Spin-polarized electrons in the n = 0 Landau level at ν = 1/9 with Coulomb repulsion: bounds in the thermodynamic limit

Spin-polarized electrons are restricted to the n = 0 Landau level of the infinite plane, at filling ν = 1/9. In units of the magnetic length ℓ and e²/ℓ, the potential's Fourier transform is 2πf(q)/q with f = 1, the level's form factor is F(q) exp(−q²/4) with F = 1, and a uniform background cancels the q = 0 term. Bound e, the least energy per particle of a translation-invariant state.

Bounds are rounded outwards (lower ones down, upper ones up). Gaps come from the printed numbers.

A full level has the exchange energy −X, with X = ½∫ f F² exp(−q²/2) dq ≈ 0.626658 (rounded up), and uniform Hartree–Fock has e₀ = −νX ≈ −0.06963. Fourier components b_G of the local filling add Σ b_G² U(G)/(2ν), where U is the direct minus the exchange potential. These periodic states (the crystals are triangular), averaged over translations, bound e from above. Each shows its first shells with |b_G| > 0.002, with U at the unrounded G, and r collects the other shells and the rounding.
Stripes of wave number 1, G ≈ 1.00, 2.00, 3.00: e₀ + (9/2)·[2·0.109²·(−0.385) + 2·0.102²·(−0.516) + 2·0.092²·(−0.357) + r] ≤ −0.212, with r ≈ −0.0059.
Electron crystal, G ≈ 0.90, 1.56, 1.80: e₀ + (9/2)·[6·0.091²·(−0.291) + 6·0.061²·(−0.557) + 6·0.050²·(−0.543) + r] ≤ −0.24974, with r ≈ −0.004987.
Two-electron bubbles, G ≈ 0.63, 1.10, 1.27: e₀ + (9/2)·[6·0.090²·0.152 + 6·0.057²·(−0.451) + 6·0.044²·(−0.520) + r] ≤ −0.135, with r ≈ −0.0072.
Three-electron bubbles, G ≈ 0.52, 0.90, 1.04: e₀ + (9/2)·[6·0.090²·0.513 + 6·0.057²·(−0.291) + 6·0.043²·(−0.412) + r] ≤ −0.037, with r ≈ −0.0076.

The pair projector on relative angular momentum m has the Fourier transform 4π L_m(q²) exp(−q²/2), with Laguerre's L_m. A positive-definite interaction costs at least its Hartree energy less its self-energy, which for that projector is ν − (−1)^m per particle. Pairs with even m don't occur, so their energies can be changed freely, and the others can be lowered. So add any pair energies w_m with w_m ≤ 0 for odd m and P(q) = f F² + 2q Σ w_m L_m(q²) ≥ 0 for q ≥ 0. Then e ≥ −X − (8/9) Σ_even w_m + (10/9) Σ_odd w_m.
With w₀, …, w₂ = −0.426, −0.0742, 0, Σ w_m L_m(x) = −0.5002 + 0.0742 x, at x = q². An exact root count shows P ≥ 0, with a local minimum of 0.00025 at q ≈ 1.50. So e ≥ −0.626658 + (−8/9)·(−0.426) + (10/9)·(−0.0742) ≥ −0.33044.
With w₀, …, w₈ = −0.5893, −0.1733, −0.0807, −0.0427, −0.0222, −0.0116, −0.005, −0.0019, 0.0001, Σ w_m L_m(x) = −0.9266 + 0.6521 x − 0.5701 x²/2! + 0.4084 x³/3! − 0.2147 x⁴/4! + 0.0759 x⁵/5! − 0.0155 x⁶/6! + 0.0011 x⁷/7! + 0.0001 x⁸/8!, at x = q². An exact root count shows P ≥ 0, with local minima of 0.00026 at q ≈ 0.99, 0.0011 at q ≈ 1.97, 0.027 at q ≈ 3.06 and 2.3 at q ≈ 4.35. So e ≥ −0.626658 + (−8/9)·(−0.6971) + (10/9)·(−0.2295) ≥ −0.26202.

The table gives nearly the best such bound, with w_m to six places, as more m are used, so its rows are separate certificates that can beat the more coarsely rounded working above. It also describes the dual optimum (uncertified): the rings where P = 0, which carry all its structure factor, and its pairs per particle in each channel, which would be 2/9 without correlations.
m ≤ | e ≥ | gap | first rings, q | pairs, m = 1, 3, … | time
0 | −0.62666 | 209% | – | – | 0.1 s
2 | −0.33037 | 45% | 1.50 | 0 | 0.2 s
4 | −0.28556 | 20% | 1.20, 2.67 | 0, 0 | 0.2 s
6 | −0.26880 | 11% | 1.06, 2.22, 3.60 | 0, 0, 0 | 0.2 s
8 | −0.26130 | 6.4% | 0.98, 1.97, 3.08 | 0, 0, 0, 0 | 0.2 s
12 | −0.25631 | 3.6% | 0.92, 1.73, 2.58 | 0, 0, 0, 0 | 0.3 s
20 | −0.25563 | 3.3% | 0.90, 1.66, 2.43 | 0, 0, 0, 0 | 0.5 s
32 | −0.25555 | 3.2% | 0.90, 1.64, 2.22 | 0, 0, 0, 0 | 1 s
So −0.25555 ≤ e ≤ −0.24974, with the lower bound from the row m ≤ 32, whose own certificate isn't printed. Gaps are shares of e₀ − (−0.24974) = 0.18011, and include the trial state's error.

Other fillings, with m ≤ 20:
ν | e ≥ | e ≤ | best state tried
1/6 | −0.30967 | −0.29856 | electron crystal
1/4 | −0.37280 | −0.35114 | electron crystal
1/3 | −0.42276 | −0.38846 | electron crystal
2/5 | −0.45585 | −0.41218 | electron crystal
1/2 | −0.49740 | −0.44331 | electron crystal